Frustrating spins 1/2 on a 12-site fragment of the kagome lattice

All 12 sites have spin s = 1/2. H = Σ J Sᵢ·Sⱼ over 16 bonds:
J = 4 on 1–3, 2–3, 3–4, 3–5, 8–10, 9–10, 10–11, 10–12
J = −1 on 1–2, 4–6, 5–7, 6–8, 7–9
J = x on 4–5, 8–9, 11–12
As x rises from 0, bound the first point x* at which the ground state's total spin changes.

Bounds are rounded outwards (lower ones down, upper ones up), and the intercepts and slopes of the states' lines are rounded up. Percentages come from the printed bounds.

Write H = A + xB. For x ≤ 0, Lieb–Mattis applies to the sublattices {1,2,4…9,11,12} and {3,10}, of spins 10×1/2 = 5 and 2×1/2 = 1, so S = 4. Let E be the lowest energy with S = 4, and F that of the other 6 sectors. Certified diagonalization (<0.1 s) gives, at x = 0:
S | multiplets | energy ≥ | slope ⟨B⟩ ≤
0 | 132 | −12.414 | 0.691
1 | 297 | −12.422 | 0.687
2 | 275 | −12.632 | 0.742
3 | 154 | −12.895 | 0.750
4 | 54 | −13.160 | 0.750
5 | 11 | −3.207 | 0.751
6 | 1 | 6.749 | 0.751

Split B into solvable pieces:
  S₄·S₅ ≥ −(1/2)×(1/2 + 1) = −0.75
  S₈·S₉ ≥ −(1/2)×(1/2 + 1) = −0.75
  S₁₁·S₁₂ ≥ −(1/2)×(1/2 + 1) = −0.75
So B ≥ −0.75 − 0.75 − 0.75 = −2.25. By Weyl, F ≥ −12.895 − 2.25x while E's state at x = 0 gives E ≤ −13.159 + 0.75x, so x* ≥ 0.264/3 ≥ 0.0880.

E and F are concave, so they lie above their chords and below their states' lines ⟨A⟩ + x⟨B⟩. The spin holds while one of E's lines is under F's chords, and has changed once one of F's lines is under E's chords. A coarse scan first finds the spin changed at x = 2, so start there.
x = 2: E ≥ −11.66 with line −13.159 + 0.75x, and F ≥ −11.669 (S = 3) with line −11.841 + 0.087x.
  −13.159 + 0.75x minus F's chord is −0.264 at 0 and 0.01 at 2, so x* ≥ 2×0.264/0.274 ≥ 1.927.
  −11.841 + 0.087x minus E's chord is 1.319 at 0 and −0.007 at 2, so x* ≤ 2×1.319/1.326 ≤ 1.990.
x = 1.95: E ≥ −11.697 with line −13.159 + 0.75x, and F ≥ −11.674 (S = 3) with line −11.873 + 0.103x.
  [0, 1.95] is safe: at worst, at 1.95, −11.696 < −11.674.
  −13.159 + 0.75x minus F's chord is −0.0225 at 1.95 and 0.01 at 2, so x* ≥ 1.95 + 0.05×0.0225/0.0325 ≥ 1.9846.
  −11.873 + 0.103x minus E's chord is 0.02485 at 1.95 and −0.007 at 2, so x* ≤ 1.95 + 0.05×0.02485/0.03185 ≤ 1.9891.

So 1.9846 ≤ x* ≤ 1.9891. The width is 0.23% of the lower end, and Weyl's bound reached 4.4% of that end. To first order in x, S = 1 would cross at (−12.422 + 13.16)/(0.75 − 0.687) ≈ 11.7. Classical spins start to cant near 2.00. Further diagonalization finds a ground state with S = 3 at x = 2; S = 2 at x = 3; S = 1 at x = 5 and 10.